Heat-bath dynamics of the paths of a 3-state Markov chain

A doubly infinite sequence of the letters a, b, c is a stationary Markov chain, whose transition matrix is [[1,2,1], [2,0,2], [0,4,0]]/4. At rate 1 each site is redrawn given all the others. Bound the generator's gap Δ in equilibrium.

All bounds are rounded outwards (lower ones down, upper ones up). The percentage width comes from the printed bounds, as does the factor after “at least”, which is rounded down.

Minus the generator is H = Σhᵢ, with projectors hᵢ = 1 − (conditional average over site i). In each context, with a dot for that site, the odds of a:b:c are
1:4:0 in a·a a·c
1:0:2 in a·b b·b
Elsewhere its value is forced.
The moves connect all fillings of 3 or more sites, so only constants are invariant.

On 2 free sites (in parentheses) between fixed ones, the nonzero blocks of H are
a(aa,ab,ba,cb)a (and 1 more with this spectrum): [[24,−12,−12,0], [−3,13,0,−10], [−3,0,3,0], [0,−5,0,5]]/15, characteristic polynomial x(x − 1)(75x² − 150x + 17), eigenvalues 0, (15 − √174)/15, 1, (15 + √174)/15
a(aa,ac,ba,bc)b: [[22,−10,−12,0], [−5,17,0,−12], [−3,0,13,−10], [0,−3,−5,8]]/15, eigenvalues 0, 1 (×2), 2
b(aa,ab,cb)a (and 1 more with this spectrum): [[12,−12,0], [−3,13,−10], [0,−5,5]]/15, characteristic polynomial x(15x² − 30x + 13), eigenvalues 0, (15 − √30)/15, (15 + √30)/15
b(aa,ac)b (and 1 more with this spectrum): [[2,−2], [−1,1]]/3, eigenvalues 0, 1

The transfer matrix on a, b, c is [[1,2,1], [2,0,2], [0,4,0]]/4. From (4x + 3)x(x − 1) = 0 its top eigenvalue is 1, with left vector (2, 3, 2) and right (1, 1, 1). So P(aa) = 1/14, P(ab) = 1/7, P(ac) = 1/14, P(ba) = 3/14, P(bc) = 3/14, P(cb) = 2/7.

Upper bounds. A test function Σₓe^(ikx)uₓ gives Δ ≤ f/S, its Dirichlet form over its variance, per site. Below, [w] is 1 where the string w occurs and 0 elsewhere. For u = [b] at k = π, f sums probability × rate × |change|² over one direction of each move that contributes: a(b→a) 1/7 × 1/5 × 1. S is the Fourier sum of the covariances at all distances. The best few distinct bounds from each length of string, with k the best multiple of π/2 or π/3 for each u:
u | mean | covariance at distance 0, 1, … | k | S | f | Δ ≤
[b] | 3/7 | 12/49, −9/49, 27/196 | π | 12/7 | 1/35 | 1/60
[c] | 2/7 | 10/49, −4/49, 3/49 | π | 6/7 | 2/21 | 1/9
[a] − [b] | −1/7 | 34/49, −15/49, 45/196 | π | 22/7 | 22/105 | 1/15
[b] − [c] | 1/7 | 34/49, −51/98, 153/392 | π | 34/7 | 13/105 | 13/510
[bc] | 3/14 | 33/196, −9/196, 3/49 | π | 3/4 | 3/35 | 4/35
[cb] | 2/7 | 10/49, −4/49, 3/49 | π | 6/7 | 2/21 | 1/9
[bcb] | 3/14 | 33/196, −9/196, 3/49 | π | 3/4 | 3/35 | 4/35
[cba] | 1/7 | 6/49, −1/49, −1/49 | π | 1/7 | 1/21 | 1/3
Optimizing u on 2, 3, 4, 5, 6 sites (3, 6, 12, 24, 48 parameters, 0.09 s) gives Δ ≤ 0.0129, 0.00811, 0.007978, 0.007970, 0.007970 at k = π.

Lower bounds. Let εₘ be the least nonzero level of m consecutive terms with the worst fixed boundary. Terms more than 1 apart commute, so their products are ≥ 0, and ‖h‖ ≤ 1. Squaring the block and adding its translates, as Knabe did, then gives Δ ≥ (mεₘ − 1)/(m − 1), which no length below makes positive. More flexibly, a semidefinite program makes Σᵢⱼhᵢhⱼ/(m − |i − j|) − γΣhᵢ/m + Y⊗1 − 1⊗Y ≥ 0 on the block, where Y acts on the excited states of m − 1 terms, within each class of strings that they connect. Over all translates Y cancels and only distant products are missing, so H² ≥ γH and Δ ≥ γ.
m | largest matrix | εₘ ≥ | that boundary | unknowns in Y | γ | seconds
2 | 4 | 0.1206 | a…a | 4 | fails (≈ −0.68) | 0.02
3 | 8 | 0.0455 | a…a | 26 | fails (≈ −0.063) | 0.03
4 | 16 | 0.0344 | a…a | 126 | 0.00427 | 0.1
5 | 32 | 0.0254 | a…a | 550 | 0.007933 | 0.3
6 | 64 | 0.0213 | a…a | 2294 | 0.007957 | 4
7 | 128 | 0.0182 | a…a | – | not run | 0.04
8 | 256 | 0.0162 | a…a | – | not run | 0.1

What mattered at m = 5. Each version of that inequality is limited by a worst block state (uncertified), whose products at distance 0, 1, … add up to about the best γ, in units of its energy. With Y = 0 it has 2, 22, 28, 28, 20% of its energy on successive terms (averaged over degenerate states), whereas Y forces equal shares.
version | % of its energy in the leading contexts | products by distance | γ
Y = 0 | a·a: 67, a·c: 21, a·b: 7, b·b: 5 | 1.000, −1.251, 0.054, 0.003, 0.0002 | none
no products beyond distance 1 | a·a: 80, a·c: 14, a·b: 5, b·b: 1 | 1.000, −1.237 | none
full | a·a: 69, a·c: 20, a·b: 7, b·b: 4 | 1.0000, −1.0712, 0.0755, 0.0034, 0.0003 | 0.007933

So 0.007957 ≤ Δ ≤ 0.007970, a width of 0.16% of the upper bound. The level ε₈ exceeds Δ by a factor of at least 2.0.